Ground state of 3 logarithmic charges on the half-line x > −3 beside 2 fixed charges

3 classical unit charges move on the half-line x > −3, with the pair energy −ln|x − x′|. Each also has the energy U(x) = x − 5 ln|x + 3| − (3/2) ln|x|, from a uniform field, a charge 5 fixed at −3 and a charge 3/2 fixed at 0. Find the lowest energy E₀, and how many charges lie on each side of 0.

Bounds, including the cost of any other n, are rounded outwards (lower ones down, upper ones up). Gaps come from the printed bounds.

With the order fixed, and the number n of charges left of 0, every term is convex, so the energy lies above its tangent plane and a stationary point is that sector's minimum. Following Stieltjes, let y = Π(x − x_i). The force on x_i from the other mobile charges is y″/(2y′), and must equal U′ = 1 − 5/(x + 3) − (3/2)/x. So (x² + 3x)y″ + (−2x² + 7x + 9)y′ vanishes at all 3 zeros of y, and is a multiple of y. The leading power fixes the factor as −6x + λ, with λ still free.

Moving −6xy to the left leaves a tridiagonal eigenvalue problem for λ:
1 ↦ 6x
x ↦ 4x² + 7x + 9
x² ↦ 2x³ + 16x² + 24x
x³ ↦ 27x³ + 45x²
The leading minors of λ minus this matrix, by the three-term recursion, are
λ
λ² − 7λ − 54
λ³ − 23λ² − 38λ + 864
λ⁴ − 50λ³ + 493λ² + 2520λ − 18468

The last has 4 real roots. Each gives a y with a different n, as isolating its zeros in interval arithmetic shows, so every sector is covered. Σx and E use the unrounded zeros.
λ | Σx | zeros | n | E, at least
−6.365 | 16.683 | 2.475, 5.206, 9.001 | 0 | −26.112468
4.803 | 11.099 | −1.112, 4.136, 8.075 | 1 | −24.5964
18 | 4.5 | −1.5, −0.674, 6.674 | 2 | −19.8633
33.562 | −3.281 | −1.764, −1.068, −0.449 | 3 | −11.4964
Each sector attains its E, so −26.112468 ≤ E₀ ≤ −26.112467, with n = 0. Any other n costs at least 1.5 more. For n = 0, y ≈ x³ − 16.68x² + 82.03x − 116.0.

Cluster bounds, for comparison. Averaging over all subsets of m charges, E is 6/(m(m − 1)) times the mean energy of a subset in the weaker field tU, with t = (m − 1)/2. The same equation gives a subset's minimum. The last column is the gap per pair, relative to the unit coupling.
m | t | best positions | minimum | factor | lower bound | gap
2 | 1/2 | 2.875, 8.237 | −8.97165 | 3 | −26.915 | 27%